A one-dimensional cluster A₂B with contact forces

The real line holds two bosons A of mass 1 and one particle B of mass 2. H = Σpᵢ²/2mᵢ + Σgᵢⱼδ(xᵢ − xⱼ) over three pairs (ħ = 1), where g(AA) = −1 and g(AB) = −2. Is A₂B stable, and where is the bottom E of its spectrum?

Decimal bounds, including those on the margin of stability, are rounded outwards (lower ones down, upper ones up). Percentages come from the printed bounds.

A pair of reduced mass μ has the cusp exp(−κ|x|), with κ = −μg: κ(AA) = 1 × 1/2 = 1/2 and κ(AB) = 2 × 2/3 = 4/3. So A₂ is bound at −½ × 1/2 × 1 = −1/4 and AB is bound at −½ × 4/3 × 2 = −4/3.

Hall–Post: the internal kinetic energy is the sum of the pairs' relative ones with weights (mᵢ + mⱼ)/4, and each weight divides that pair's energy. That gives E ≥ −(1/4)/(1/2) − 2 × (4/3)/(3/4) = −73/18 ≥ −4.0556.

Barta: E is at least the least Hψ/ψ of any positive ψ. The product ψ of the three cusps cancels every δ, and decays in each gap at the rate a = Σκ of the pairs spanning it. With vᵢ = −∂ᵢ ln ψ/mᵢ, the two orderings up to reflection have
ordering | a | v | Hψ/ψ = −Σ½mv² | probability
AAB | 11/6, 8/3 | −11/6, −5/6, 4/3 | −121/72 − 25/72 − 16/9 = −137/36 | 11/19
ABA | 11/6, 11/6 | −11/6, 0, 11/6 | −121/72 − 121/72 = −121/36 | 8/19
The least value, in AAB, proves E ≥ −137/36 ≥ −3.8056. The probabilities go as 1/Πa, halved for ABA with no separate mirror image, and averaging gives E ≤ −275/76 ≤ −3.6184.

The v need not be a gradient. Squaring ∂ᵢ + mᵢvᵢ proves E ≥ −max Σ½mv² whenever the separation speeds of two neighbours, before and after their exchange, add up to at least −2g: 2 for AA and 4 for AB. The optimum rounds to this, with v reversed and negated in mirror images.
ordering | v | Σ½mv²
AAB | −1.8, −0.8, 1.3 | 3.63
ABA | −1.9, 0, 1.9 | 3.61
In AAB, for instance, AA has 2 × 1 = 2 and AB has 2.1 + 1.9 = 4 with ABA. Hence E ≥ −3.63.

For an upper bound, let the rate in a gap depend freely on the two groups that it separates: a = 1.9 for A–AB and 2.6 for B–A₂.
ordering | probability, rounded to sum to 1 | v | Σ½mv² | contacts Σga
AAB | 0.5937 | −1.9, −0.7, 1.3 | 3.740 | −1.9 − 5.2 = −7.1
ABA | 0.4063 | −1.9, 0, 1.9 | 3.610 | −3.8 − 3.8 = −7.6
The unrounded entries give E ≤ −3.6159, and sums of 3, 8 and 24 such functions, with identical particles told apart and then symmetrized, give −3.6201, −3.6203 and −3.6205 (0.27 s).

Against E ≤ −3.6205, relative gaps are 12% for Hall–Post, 5.1% for Barta and 0.039% for the unrounded v, whose bound is −3.6219 (3 ms). Uncertified, the optimum's multipliers (and the trial state) give probability 0.594 (0.588) to AAB and 0.406 (0.412) to ABA, while ⟨δ⟩ is 1.07 (1.08) for AA and 1.54 (1.54) for AB.

Thresholds are −4/3 for A + AB and −1/4 for B + A₂. So A₂B is stable, by at least 2.2871 and at most 2.2886, against A + AB.